Classical Heisenberg spins on the AlB₂-type lattice, with J₁, J₂, J₃, J₃′ and J₄′

The infinite AlB₂-type lattice consists of the integer points (x, y, z) with z even and x − y divisible by 3 (type A), or z odd and x − y not divisible by 3 (type B), with metric R² = 2x² + 2xy + 2y² + z². Each site has a classical unit vector S in three dimensions, and H = Σ J Sᵢ·Sⱼ, counting each pair once, with couplings labelled by symmetry class.

class | R² | example | pairs per site
1 | 2 | (1,0,1) to (0,1,1), B–B | 1
2 | 3 | (0,0,0) to (1,0,1), A–B | 4
3 | 4 | (1,0,−1) to (1,0,1), B–B | 2/3
3′ | 4 | (0,0,0) to (0,0,2), A–A | 1/3
4′ | 6 | (2,0,1) to (0,1,1), B–B, Δz = 0 | 2

Bound the ground-state energy per site, E₀, for (J₁, J₂, J₃, J₃′, J₄′) = (−5, 1, 2, 1, 2), (20, 14, −8, 5, −2), (−20, 2, 20, 13, −22) and (−4, 1, 2, 1, 1).

Decimal bounds are rounded outwards (lower ones down, upper ones up). Gaps come from the printed bounds.

The Luttinger–Tisza method relaxes |S| = 1 on every site to ⟨|S|²⟩ = 1 on average. The energy is then a quadratic form in Fourier modes, so E₀ ≥ min λ(k), where λ is the lowest eigenvalue of Λ = ½ Σ J e^(ik·r), summed over the separations r from one sublattice to another. Here k·r = ux + vy + wz, and the sublattices are those of (0,0,0), (0,1,1) and (1,0,1). The nonzero upper entries are
Λ₁₁ = J₃′ cos 2w
Λ₁₂ = (1/2)J₂(e^(i(u−v+w)) + e^(i(u−v−w)) + e^(i(v+w)) + e^(i(v−w)) + e^(i(−u+w)) + e^(i(−u−w)))
Λ₁₃ = (1/2)J₂(e^(i(u+w)) + e^(i(u−w)) + e^(i(−v+w)) + e^(i(−v−w)) + e^(i(−u+v+w)) + e^(i(−u+v−w)))
Λ₂₂ = Λ₃₃ = J₃ cos 2w + J₄′(cos(2u−v) + cos(u+v) + cos(u−2v))
Λ₂₃ = (1/2)J₁(e^(i(u−v)) + e^(iv) + e^(−iu))

Symmetric points of the zone, with some exact eigenvalues, are:
k₁ = (0°, 0°, 0°): (2J₃ + 6J₄′ − 3J₁)/2, and two more
k₂ = (0°, 0°, 90°): −J₃′, (6J₄′ − 3J₁ − 2J₃)/2, (3J₁ − 2J₃ + 6J₄′)/2
k₃ = (120°, 0°, 0°): (2J₃ − 3J₄′)/2 (×2), J₃′
k₄ = (120°, 60°, 0°): (J₁ + 2J₃ − 2J₄′)/2, and two more
k₅ = (120°, 0°, 90°): (−2J₃ − 3J₄′)/2 (×2), −J₃′
k₆ = (120°, 60°, 90°): (−J₁ − 2J₃ − 2J₄′)/2, (J₁ − 2J₃ − 2J₄′)/2, −J₃′

For (−5, 1, 2, 1, 2), in terms of each class's mean C = ⟨Sᵢ·Sⱼ⟩, the energy per site is E = −5C₁ + 4C₂ + (4/3)C₃ + (1/3)C₃′ + 4C₄′ ≥ −44/3. A squared sum of the spins a, b, c, … of a cluster is never negative, and averaging it over the cluster's symmetry images constrains these means. Brackets give the classes of its pairs. Elaborate squares can do better than simple ones, but are listed only where they match the best bound from λ.
On the centred triangle a (1,−1,1), b (1,0,1), c (2,0,1), d (0,1,1) [ab, bc, bd in class 1; ac, ad, cd in 4′], L₁ = ⟨|a − 2b + c + d|²⟩ = 7 − 12C₁ + 6C₄′ ≥ 0.
On the triangle a (1,0,−1), b (0,0,0), c (1,0,1) [ab, bc in 2; ac in 3], L₂ = ⟨|a + b + c|²⟩ = 3 + 4C₂ + 2C₃ ≥ 0.
On a (0,0,0), b (1,−1,1), c (−1,0,1), d (0,1,1), e (0,0,2) [ab, ac, ad, be, ce, de in 2; ae in 3′; bc, bd, cd in 4′], L₃ = ⟨|a + b + c + d + e|²⟩ = 5 + 12C₂ + 2C₃′ + 6C₄′ ≥ 0.
On the sites of L₁, ⟨|a − b + c + d|²⟩ = 4 − 6C₁ + 6C₄′, so L₄ = 2 − 3C₁ + 3C₄′ ≥ 0. So E + 17/3 = (1/3)L₁ + (1/2)L₂ + (1/6)L₃ + (1/3)L₄ + (1/3)(1 + C₃) ≥ 0.
In floating point, λ = −7/2, −7/2, −1, −5/2, −5, −13/2 at the symmetric points. The least found is −6.5625, at k = (50°, −49.5°, 90°). That is weaker than the bound so far. The eigenvector there would need |S|² = (0, 3/2, 3/2) on the sublattices.
Lyons and Kaplan fix ⟨|S|²⟩ on each type of site, so a shift of Λ’s diagonal that sums to zero costs unit spins nothing. Adding −35/11 on A and 35/22 on B lifts the least λ to −4.9716, at k = (50°, −49.5°, 90°). A grid of N steps along each reciprocal period misses at most B(2π/N)²/8, where B sums bounds on Λ's second derivatives in those phases. With B = 185/12, the grid N = 512 (refined only where needed, in interval arithmetic) has the least λ = −4.9716, and so proves E₀ ≥ −4.9719, in 7 s.
Coplanar spins at azimuth k·r + φ on the site at r (one φ for each sublattice), with k = (0°, −73.7°, 108.2°), φ = (0°, 0°, 0°), all at polar angle 90° (as whenever none is given), have C = (0.5204, −0.1626, −0.8049, −0.8049, −0.0937) and E ≤ −4.9687. So −4.9719 ≤ E₀ ≤ −4.9687. Relative to the size of the upper bound, the gaps were 195% (bonds), 14% (squares) and 0.064% (Lyons–Kaplan).

For (20, 14, −8, 5, −2), E = 20C₁ + 56C₂ − (16/3)C₃ + (5/3)C₃′ − 4C₄′ ≥ −87.
On (0,0,0), (1,0,1), (0,1,1) [bc in 1; ab, ac in 2], L₅ = ⟨|a + b + c|²⟩ = 3 + 2C₁ + 4C₂ ≥ 0.
On the tetrahedron a (0,0,0), b (1,0,1), c (0,1,1), d (0,0,2) [bc in 1; ab, ac, bd, cd in 2; ad in 3′], ⟨|a + b + c + d|²⟩ = 4 + 2C₁ + 8C₂ + 2C₃′, so L₆ = 2 + C₁ + 4C₂ + C₃′ ≥ 0. So E + 149/3 = 6L₅ + 8L₆ + (16/3)(1 − C₃) + (19/3)(1 − C₃′) + 4(1 − C₄′) ≥ 0.
Here λ = −49.1511, −28, −5, −27.9109, −5, −5 at the symmetric points. The least found is −49.1511, at k₁. With B = 66, the grids N = 8, 64, 8192 each have the least λ = −49.15107, and so prove E₀ ≥ −54.3, −49.231, −49.1511. The eigenvector at (0°, 0°, 0°) would need |S|² = (1.64, 0.68, 0.68) on the sublattices.
Adding 327/50 on A and −327/100 on B lifts the least λ to −47.2700, at k₁. With B = 66, the grid N = 8192 has the least λ = −47.2700, and so proves E₀ ≥ −47.2701, in 0.1 s.
Coplanar spins with k = (0°, 0°, 0°), φ = (0°, 134.4°, −134.4°) have C = (−0.020942, −0.699663, 1, 1, 1) and E ≤ −47.2666. So −47.2701 ≤ E₀ ≤ −47.2666. The gaps were 84% (bonds), 5.1% (squares), 4.0% (Luttinger–Tisza) and 0.0074% (Lyons–Kaplan).

For (−20, 2, 20, 13, −22), E = −20C₁ + 8C₂ + (40/3)C₃ + (13/3)C₃′ − 44C₄′ ≥ −269/3. Better, E + 251/3 = 2L₂ + 20(1 − C₁) + (28/3)(1 + C₃) + (13/3)(1 + C₃′) + 44(1 − C₄′) ≥ 0.
Here λ = −76.8018, −116, 13, 12.7959, −13, −13 at the symmetric points. The least found is −116, at k₂. That is weaker than the bound so far. The eigenvector at (0°, 0°, 90°) would need |S|² = (0, 3/2, 3/2) on the sublattices.
Adding −681/10 on A and 681/20 on B lifts the least λ to −82.1195, at k = (0°, 0°, 83.5°). With B = 251/2, the grid N = 8192 has the least λ = −82.1195, and so proves E₀ ≥ −82.1196, in 0.2 s.
Coplanar spins with k = (0°, 0°, 83.5°), φ = (0°, 180°, 180°) have C = (1, −0.11320, −0.97437, −0.97437, 1) and E ≤ −82.1194. So −82.1196 ≤ E₀ ≤ −82.1194. The gaps were 9.2% (bonds), 1.9% (squares) and 0.00024% (Lyons–Kaplan, all from the grid and rounding).

For (−4, 1, 2, 1, 1), E = −4C₁ + 4C₂ + (4/3)C₃ + (1/3)C₃′ + 2C₄′ ≥ −35/3.
On (1,0,1), (2,0,1), (0,1,1) [ab, ac in 1; bc in 4′], ⟨|b + c − 2a|²⟩ = 6 − 8C₁ + 2C₄′, so L₇ = 3 − 4C₁ + C₄′ ≥ 0.
On the tetrahedron a (0,0,0), b (−1,0,1), c (0,1,1), d (0,0,2) [ab, ac, bd, cd in 2; ad in 3′; bc in 4′], ⟨|a + b + c + d|²⟩ = 4 + 8C₂ + 2C₃′ + 2C₄′, so L₈ = 2 + 4C₂ + C₃′ + C₄′ ≥ 0. So E + 47/9 = (2/9)L₁ + (2/3)L₂ + (1/3)L₇ + (1/3)L₈ ≥ 0.
Here λ = −4.3589, −5, 1/2, −1, −7/2, −5 at the symmetric points. The least found is −11/2, at k = (60°, 0°, 90°). That is weaker than the bound so far. The eigenvector there would need |S|² = (0, 3/2, 3/2) on the sublattices.
Adding −5/4 on A and 5/8 on B lifts the least λ to −4.8764, at k = (0°, 0°, 50.4°). With B = 43/4, the grid N = 8192 has the least λ = −4.8764, and so proves E₀ ≥ −4.8765, in 1 s. The eigenvector there would need |S|² = (1.146, 0.927, 0.927) on the sublattices.
Coplanar spins with k = (0°, 0°, 53.1°), φ = (0°, 180°, 180°) have C = (1, −0.6004, −0.2790, −0.2790, 1) and E ≤ −4.8666. So −4.8765 ≤ E₀ ≤ −4.8666. The gaps were 140% (bonds), 7.3% (squares) and 0.20% (Lyons–Kaplan).